Grand potential of free fermions on the square–hexagon–dodecagon lattice with two types of bond at T = 1/2

The infinite square–hexagon–dodecagon lattice has sites A to L in each cell (r₁,r₂). With a bare letter meaning cell 0, the bonds of type 1 are the translates of A–B, A–L(0,−1), B–K(1,−1), C–D, C–E, D–F, E–H, F–I, G–J(−1,0), G–K, H–I and J–L; those of type 2 are the translates of A–C, B–D, E–G, F–J, H–K and I–L. Spinless fermions hop with the one-particle matrix h, whose elements are −2 on type 1 and −1 on type 2, at zero chemical potential. With Boltzmann's constant 1, bound W = −T ln 2 − Ω, where Ω is the grand potential per site.

Bounds are rounded outwards (lower ones down, upper ones up), and the gaps between them come from the printed numbers.

Over h's eigenvalues ε, Ω = ⟨ε⟩/2 − T⟨ln 2cosh(ε/2T)⟩. So W is the mean of g(x) = (1/2) ln cosh(√x) over the spectrum of x = h². As a sum of T ln(1 + x/ν²) over Matsubara frequencies ν, g has derivatives of alternating sign. The largest absolute row sum of h is 5, so x ≤ 25.

Summing the squares in a row of hᵏ gives the diagonal of h²ᵏ.
h²: 2×2² + 1² = 9; h⁴: 9² + 3×4² + 2×2² = 137; h⁶: 30² + 28² + 21² + 16² + 2×8² + 3×4² + 2² = 2561; h⁸: 137² + 2×96² + 88² + 2×52² + 2×24² + 16² + 4×8² + 2×4² = 52049.

For k = 0, 1, …, the moments mₖ = ⟨xᵏ⟩ begin 1, 9, 137, 2561, 52049, 1103289, 23984729, 530424113. The means of (25 − x)xᵏ begin 16, 88, 864, 11976, 197936, 3597496.

A Gauss, Radau or Lobatto rule replaces the spectrum by a few weighted nodes with the same moments up to order K, fixing none, one or both ends of x's range as nodes. The others are the roots of a polynomial that is orthogonal under the weight which vanishes at those ends. The rule integrates a Hermite interpolant of g, whose remainder has one sign, so rules with a node at 0 give lower bounds and the others upper bounds.
K = 1: Lobatto gives (16/25) g(0) + (9/25) g(25), so W ≥ 0.775.
   Gauss gives g(9), so W ≤ 1.155.
K = 2: Radau gives (56/137) g(0) + (81/137) g(137/9), so W ≥ 0.948.
   Radau gives (32/39) g(11/2) + (7/39) g(25) ≈ 0.682 + 0.387, so W ≤ 1.069.
K = 3: Lobatto gives (38/135) g(0) + 0.5904 g(108/11) + (107/835) g(25) ≈ 0 + 0.7209 + 0.2760, so W ≥ 0.996.
   Gauss, from the roots of 7x² − 166x + 535, gives 0.6783 g((83 − 2√786)/7) + 0.32166 g((83 + 2√786)/7) ≈ 0.4368 + 0.6054, so W ≤ 1.043.
K = 4: Radau, from the roots of 535x² − 14698x + 71499, gives 0.1750 g(0) + 0.5697 g(6.317) + 0.2553 g(21.16) ≈ 0 + 0.520 + 0.499, so W ≥ 1.019.
   Radau, from the roots of 95x² − 1806x + 4803, gives 0.5999 g(3.197) + 0.3179 g(15.81) + (391/4757) g(25) ≈ 0.337 + 0.522 + 0.177, so W ≤ 1.036.
K = 5: Lobatto, from the roots of 4803x² − 110486x + 431127, gives 0.1229 g(0) + 0.55523 g(4.9804) + 0.25958 g(18.023) + 0.062252 g(25) ≈ 0 + 0.43030 + 0.46107 + 0.13406, so W ≥ 1.0254.
   Gauss, from the roots of 391x³ − 14157x² + 133241x − 261011, gives 0.51098 g(2.6510) + 0.295843 g(11.3292) + 0.193177 g(22.2270) ≈ 0.24855 + 0.39553 + 0.38843, so W ≤ 1.0326.
K = 6: Radau, from the roots of 261011x³ − 10535617x² + 118756877x − 319259839, gives 0.07949 g(0) + 0.52156 g(3.9180) + 0.234634 g(13.7624) + 0.164317 g(22.6842) ≈ 0 + 0.34036 + 0.35397 + 0.33436, so W ≥ 1.0286.
   Radau, from the roots of 2588x³ − 81661x² + 652966x − 1118737, gives 0.451875 g(2.3553) + 0.299798 g(9.1584) + 0.205270 g(20.04) + 0.0430569 g(25) ≈ 0.20040 + 0.35009 + 0.38833 + 0.09272, so W ≤ 1.0316.

Gaps are relative to the last row's midpoint, W ≈ 1.03, and some odd K are skipped.
K | W ≥ | W ≤ | gap/W
6 | 1.0286 | 1.0316 | 0.29%
7 | 1.0298 | 1.0311 | 0.13%
8 | 1.03049 | 1.03097 | 0.047%
10 | 1.030778 | 1.030870 | 0.0089%
12 | 1.030832 | 1.030850 | 0.0017%
14 | 1.0308429 | 1.0308464 | 0.00034%
16 | 1.03084474 | 1.03084554 | 7.8×10⁻⁵%
These rules and 20 exact moments took 0.6 s. The high-temperature series begins 9/4 − 137/24 + 2561/90 − 884833/5040 ≈ −150.6, with growing terms. Over a range of T, K = 8 gives:
T | W ≥ | W ≤
2 | 0.493550 | 0.493551
1 | 0.779295 | 0.779302
1/2 | 1.03049 | 1.03097
1/4 | 1.1902 | 1.1932
1/8 | 1.2739 | 1.2796

Now reverse the hopping's sign on the I–L bonds.
The moments become 1, 9, 395/3, 2353, 137107/3, 2774027/3, …, first differing at m₂. With the same K for both models, it takes K = 5 to prove that this lowers Ω, by W ≥ 1.0362 against the old bound, W ≤ 1.0326.